Free energy of the spin-½ XY antiferromagnet on the trilayer square lattice at T = 3

The infinite trilayer square lattice has sites A, B and C in each cell (x,y). The bonds are A–A(1,0), A–A(0,1), A–B, B–B(1,0), B–B(0,1), B–C, C–C(1,0), C–C(0,1) and their translates, where a bare letter means cell 0. Each site has Pauli matrices X, Y, Z, and H is the sum of XᵢXⱼ + YᵢYⱼ over bonds. Bound f = −T ln tr e^(−H/T) per site.

Bounds are rounded outwards (lower ones down, upper ones up). Gaps and their scale Δ come from the printed numbers, and Δ is rounded up.

Cover the lattice with copies of a tile of N sites. The product of their Gibbs states gives Nf ≤ −T ln tr e^(−H_tile/T) + ⟨cut bonds⟩ (Gibbs–Bogoliubov). For a lower bound, put bonds related by H's symmetries in one class, and divide each coupling in the tile by the share of its class that the tiles keep. H is then the mean of that tiling's symmetric images, and as f is concave in H, Nf is at least the scaled tile's free energy.

The tile 1 = A, 2 = B, 3 = C has these levels, with Sᶻ = ΣZᵢ/2.
Sᶻ = ±1/2: on ↑↑↓, ↑↓↑, ↓↑↑, [0, 2, 0; 2, 0, 2; 0, 2, 0] gives −2√2, 0, 2√2
Sᶻ = ±3/2: 0
The trace is 2e^(0.9428) + 4 + 2e^(−0.943) ≈ 9.913, and the cut bonds average zero, so f ≤ −2.2938. It lacks a class of bond, and so gives no lower bound.

The tile 1 = A(0,−1), 2 = B(0,−1), 3 = C(0,−1), 4 = A, 5 = B, 6 = C, repeated by (1,0) and (0,2), has these levels.
Sᶻ = 0: −9.069, −2 − 2√2, −4.301, −2√3 (×2), −3.354, −2 (×2), 2 − 2√2, −0.122, 0.122, −2 + 2√2, 2 (×2), 3.354, 2√3 (×2), 4.301, 2 + 2√2, 9.069
Sᶻ = ±1: the characteristic polynomial has the factor E⁴ − 72E² + 640, and the levels are −7.849, −2√6, −3.223, −2√2 (×2), 0 (×5), 2√2 (×2), 3.223, 2√6, 7.849
Sᶻ = ±2: on ↑↑↑↑↑↓, ↑↑↑↑↓↑, ↑↑↑↓↑↑, ↑↑↓↑↑↑, ↑↓↑↑↑↑, ↓↑↑↑↑↑, [0, 2, 0, 2, 0, 0; 2, 0, 2, 0, 2, 0; 0, 2, 0, 0, 0, 2; 2, 0, 0, 0, 2, 0; 0, 2, 0, 2, 0, 2; 0, 0, 2, 0, 2, 0] gives −2 − 2√2, −2, 2 − 2√2, −2 + 2√2, 2, 2 + 2√2
Sᶻ = ±3: 0
With them unrounded, the trace is e^(3.02) + 2e^(2.62) + 2e^(1.63) + 3e^(1.61) + e^(1.43) + … ≈ 137.6, so f ≤ −2.4621. Scaling 1–4, 2–5, 3–6 by 4 makes the trace e^(8.328) + 2e^(6.39) + 2e^(5.42) + 2e^(4.53) + 3e^(3.61) + … ≈ 6262, so f ≥ −4.3712.

These are the bounds from the most compact tiles found, with times that leave out that search.
N | bonds kept | f ≥ | f ≤ | time
3 | 2 of 8 | – | −2.2938 | 0.01 s
6 | 7 of 16 | −4.3712 | −2.4621 | 0.03 s
9 | 12 of 24 | −3.8577 | −2.5151 | 0.09 s
12 | 20 of 32 | −3.5664 | −2.6414 | 4 s

Now order the sites by y, then x, then letter. Give each a shield, a few earlier sites, and let h be its bonds to earlier sites. By strong subadditivity, f is at least the mean over sites of ⟨h⟩ − T[S(site and shield) − S(shield)]. Each term alone is at least −T ln λmax(R), where R is e^(−h/T) traced over the site.
A has the earlier neighbours A(−1,0), A(0,−1), and R has eigenvalues 2.000, 2.478 (×2), 2.957. Its shield then grows by B(−1,0), B(0,−1), A(1,−1).
B has the earlier neighbours A, B(−1,0), B(0,−1), and R has eigenvalues 2.231 (×4), 2.744 (×2), 3.773 (×2). Its shield then grows by C(−1,0), B(1,−1).
C has the earlier neighbours B, C(−1,0), C(0,−1), and R has eigenvalues 2.231 (×4), 2.744 (×2), 3.773 (×2). Its shield then grows by C(1,−1), B(1,−1).
So −ln(2.957 × 3.773 × 3.773) gives f ≥ −3.74. The Markov entropy decomposition instead minimizes that mean over density matrices that agree wherever their images under H's symmetries overlap, with shields grown to k sites. Its gap to the best tiling's f ≤ −2.6414 is given relative to Δ = 1.12, the most that the best lower bound lets f lie below −T ln 2.
k | unknown averages | f ≥ | gap/Δ | time
2 | 28 | −3.4727 | 74% | 0.3 s
3 | 41 | −3.3521 | 63% | 0.3 s
4 | 138 | −3.2642 | 56% | 0.9 s
5 | 489 | −3.1899 | 49% | 4 s

These are some uncertified averages in the density matrices that attain those bounds, with a dash where none of them holds the sites.
average | k = 2 | k = 3 | k = 5
⟨XX⟩ on A, A(1,0) | −0.458 | −0.464 | −0.440
⟨XX⟩ on A, B | −0.465 | −0.460 | −0.454
⟨XX⟩ on B, B(1,0) | −0.467 | −0.464 | −0.448
⟨XX⟩ on A, B(−1,0) | 0.566 | 0.427 | 0.381
⟨XX⟩ on A(−1,0), A(0,−1) | 0.575 | 0.562 | 0.383
⟨XX⟩ on A(0,−1), B(−1,0) | – | −0.515 | −0.398
⟨XX⟩ on B(−1,0), B(0,−1) | 0.566 | 0.583 | 0.403

With translations as the only lattice symmetry, k = 4 gives −3.3105. For comparison, the high-temperature series −T ln 2 − (8/3)T⁻¹ − (1/3)T⁻³ is no bound. It is set beside the bounds on f here.
T | k = 4 ≥ | tiles ≤ | series
12 | −8.573 | −8.456 | −8.540
6 | −4.702 | −4.437 | −4.605
3 | −3.265 | −2.641 | −2.981
3/2 | −3.071 | −2.082 | −2.916
3/4 | −3.143 | −1.975 | −4.866